Weighted cluster bounds for the Emery model on the CuO chain

Spin-½ holes move on an infinite one-dimensional lattice with sites A and B in each cell. A is copper, and the rest oxygen. Each cell's bonds, with the far end's cell offset in brackets, are A–B, B–A(1). Each site has two bonds.

  H = Σ_bonds [−t T_ij + V n_i n_j] + Σ_sites [U d_i + ε n_i],

with T_ij = Σ_σ (c†_iσ c_jσ + h.c.), n_i = n_i↑ + n_i↓ and d_i = n_i↑ n_i↓. Here t = 1 and V = 0.5; U = 6, ε = 0 on A; U = 4, ε = 1 on B. There are n = 5/8 holes per site, or 5/4 per cell, and e is the ground-state energy per site. How well do clusters of 2 to 8 sites bound e from below?

Bounds are rounded outwards (lower ones down, upper ones up), and levels are rounded down unless marked “about”. Unless stated otherwise, gaps and percentages come from the printed numbers.

Single bonds. Sharing each site's terms equally among its bonds writes H as a sum of two-site operators h.
  2 per cell (1 = A, 2 = B): h = −T_12 + 0.5 n_1 n_2 + 3 d_1 + 2 d_2 + 0.5 n_2. Its covalent and even ionic singlets form [[1, −2], [−2, 3]]. With N = 0 to 4 holes the lowest levels are 0, 0.25 − 0.25√17 ≥ −0.7808, 2 − √5 ≥ −0.2361, 4.25 − 0.25√17 ≥ 3.2192 and 8.
A bond holds N = 5/4 on average, and the cheapest mixture has N = 1 and 2, with weights 3/4 and 1/4, so e ≥ 3/4 × (−0.7808) + 1/4 × (−0.2361) ≥ −0.6447.

Upper bounds come from trial states. Uncorrelated sites, filled at random so as to minimize just the on-site terms, have energy 0.25. A Hartree–Fock state in a quadrupled cell (local spins up to 0.37, hardly any net spin, densities that differ by up to 0.46 on equivalent sites) gives e ≤ −0.2388. Matrix-product states of bond dimension 16, 40 and 100 give e ≤ −0.3554, −0.3586 and −0.3592. A gap is the distance from a lower bound to −0.3592, relative to the energy 0.25 + 0.3592 = 0.6092 gained over the uncorrelated sites.

Anderson's clusters. Averaging a ground state over the lattice's symmetries keeps its energy and gives equivalent terms equal means. So if a cluster operator h has the same total coefficient, for each type of term, as one cell of H − μ Σ n_i, then 2e − 1.25μ = ⟨h⟩, which is at least the lowest level λ of h over all sectors of particle number and Sᶻ. Each bound has its own best μ, and a cluster's means refer to a mixture of the lowest states of h with the right density. The table gives the lower bound on e when each total is shared equally, and when the shares are optimized. Sites are named by position, so B1 is site B of cell 1.
row | sites | bonds | largest sector | equal weights | optimized | gap | seconds
(a) | A0 B0 A1 | 2 | 9 | −0.5964 | −0.5964 | 39% | <0.1
(b) | A0 B0 A1 B1 | 3 | 36 | −0.4658 | −0.4389 | 13% | <0.1
(c) | A0 B0 A1 B1 A2 | 4 | 100 | −0.4482 | −0.4128 | 8.8% | <0.1
(d) | A0 B0 A1 B1 A2 B2 | 5 | 400 | −0.4414 | −0.4005 | 6.8% | 0.5
(e) | A0 B0 A1 B1 A2 B2 A3 | 6 | 1225 | −0.4222 | −0.3878 | 4.7% | 1
(f) | A0 B0 A1 B1 A2 B2 A3 B3 | 7 | 4900 | −0.4212 | −0.3832 | 3.9% | 24
Optimized, (c) with 5 sites beats every equal-weight row.

Number the sites as listed, from 1. Row (b) has bonds 12 23 34. Its optimized weights, at μ = 1.14, round to
  h = −0.66 T_12 − 0.79 T_23 − 0.55 T_34 + 1.31 d_1 + 4.69 d_3 + 3.01 d_2 + 0.99 d_4 − 0.22 n_1 n_2 + 0.68 n_2 n_3 + 0.54 n_3 n_4 + 0.12 n_2 − 0.26 n_4 + 0.01 n_1 − 1.15 n_3.
With 0, 1, 2, … holes the lowest levels are about 0.00, −1.74, −2.301, −2.305, −1.91, −0.50, 1.15, 5.11, 11.44. The proved minimum gives e ≥ [−2.3048 + 1.14 × 1.25]/2 = −0.4399. A separate certificate, not shown, has less rounded coefficients, and its own minimum over all particle numbers gives −0.4389.

Row (c) has bonds 12 23 34 45. Its optimized weights, at μ = 1.19, round to
  h = −0.74(T_12 + T_45)/2 − 1.26(T_23 + T_34)/2 + 1.48(d_1 + d_5)/2 + 4.52 d_3 + 4(d_2 + d_4)/2 − 0.28(n_1 n_2 + n_4 n_5)/2 + 1.28(n_2 n_3 + n_3 n_4)/2 − 0.19(n_2 + n_4)/2 + 0.02(n_1 + n_5)/2 − 1.21 n_3.
The levels are about 0.00, −1.72, −2.16, −2.314, −2.310, −1.89, −1.21, −0.13, 1.92, 5.12, 11.24. The proved minimum gives e ≥ [−2.3138 + 1.19 × 1.25]/2 ≥ −0.4132. A separate certificate with less rounded coefficients gives −0.4128.

Row (d) has bonds 12 23 34 45 56. Its optimized weights, at μ = 0.98, round to
  h = −0.21 T_12 − 0.47 T_23 − 0.64 T_34 − 0.52 T_45 − 0.16 T_56 + 0.44 d_1 + 3.5 d_3 + 2.06 d_5 + 1.39 d_2 + 2.32 d_4 + 0.29 d_6 − 0.03 n_1 n_2 + 0.4 n_2 n_3 + 0.28 n_3 n_4 + 0.09 n_4 n_5 + 0.26 n_5 n_6 − 0.02 n_2 + 0.14 n_4 − 0.1 n_6 + 0.03 n_1 − 0.67 n_3 − 0.34 n_5.
The levels are about 0.00, −1.24, −1.91, −2.027, −2.026, −1.86, −1.51, −0.92, −0.16, 1.72, 4.06, 7.48, 12.08. The proved minimum gives e ≥ [−2.0266 + 0.98 × 1.25]/2 = −0.4008. A separate certificate with less rounded coefficients gives −0.4005.

Row (e) has bonds 12 23 34 45 56 67. In its certificate, at μ = 1.15, h is the sum over rows of the coefficient times the average of the operators.
operators | equal share | mean at equal shares (uncertified) | optimized coefficient, rounded
T_ij, total −2:
  T_12, T_67 | 1/3 | 1.01 | −0.31
  T_23, T_56 | 1/3 | 0.96 | −0.64
  T_34, T_45 | 1/3 | 0.86 | −1.05
d_i on A, total 6:
  d_1, d_7 | 1/2 | 0.02 | 0.69
  d_3, d_5 | 1/2 | 0.04 | 5.31
d_i on B, total 4:
  d_2, d_6 | 2/3 | 0.03 | 1.94
  d_4 | 1/3 | 0.02 | 2.06
n_i n_j, total 1:
  n_1 n_2, n_6 n_7 | 1/3 | 0.25 | −0.04
  n_2 n_3, n_5 n_6 | 1/3 | 0.25 | 0.66
  n_3 n_4, n_4 n_5 | 1/3 | 0.26 | 0.38
n_i on B, total −0.15:
  n_2, n_6 | 2/3 | 0.51 | −0.18
  n_4 | 1/3 | 0.49 | 0.03
n_i on A, total −1.15:
  n_1, n_7 | 1/2 | 0.76 | −0.05
  n_3, n_5 | 1/2 | 0.72 | −1.1
The levels are about 0.00, −1.13, −1.92, −2.09, −2.212, −2.214, −2.10, −1.78, −1.40, −0.76, 0.41, 1.86, 4.29, 7.62, 11.40. The proved minimum gives e ≥ [−2.2141 + 1.15 × 1.25]/2 = −0.3883. A separate certificate with less rounded coefficients gives −0.3878. Equal weights let ⟨T_12⟩ exceed ⟨T_34⟩ by 0.15, and the optimum brings both to about 0.93.

Reweighting (e) gains 0.0344, or 55% of its gap at equal weights. By the unrounded bounds of separate runs, reweighting only d_i gives 11% of that gain, only T_ij gives 9%, only n_i gives 2% and only n_i n_j gives under 1%. Reweighting all but d_i gives 25%, all but T_ij gives 65%, all but n_i gives 71% and all but n_i n_j gives 93%.

The gap 0.0286 of (e) splits among the terms of H by the difference of their uncertified means:
term | coefficient per site | mean in the bound | in the best trial state | part of the gap
T_ij | −1 | 0.92735 | 0.89259 | 0.0348
d_i on A | 3 | 0.03164 | 0.03126 | −0.0011
d_i on B | 2 | 0.02670 | 0.02529 | −0.0028
n_i n_j | 0.5 | 0.26887 | 0.27344 | 0.0023
n_i on B | 0.5 | 0.51374 | 0.50451 | −0.0046

Result: −0.3832 ≤ e ≤ −0.3592, a gap of 3.9%. The lower bound comes from row (f), by a separate certificate that is not shown. The best mean-field energy found, −0.2388, is too high by 0.1204 to 0.1444.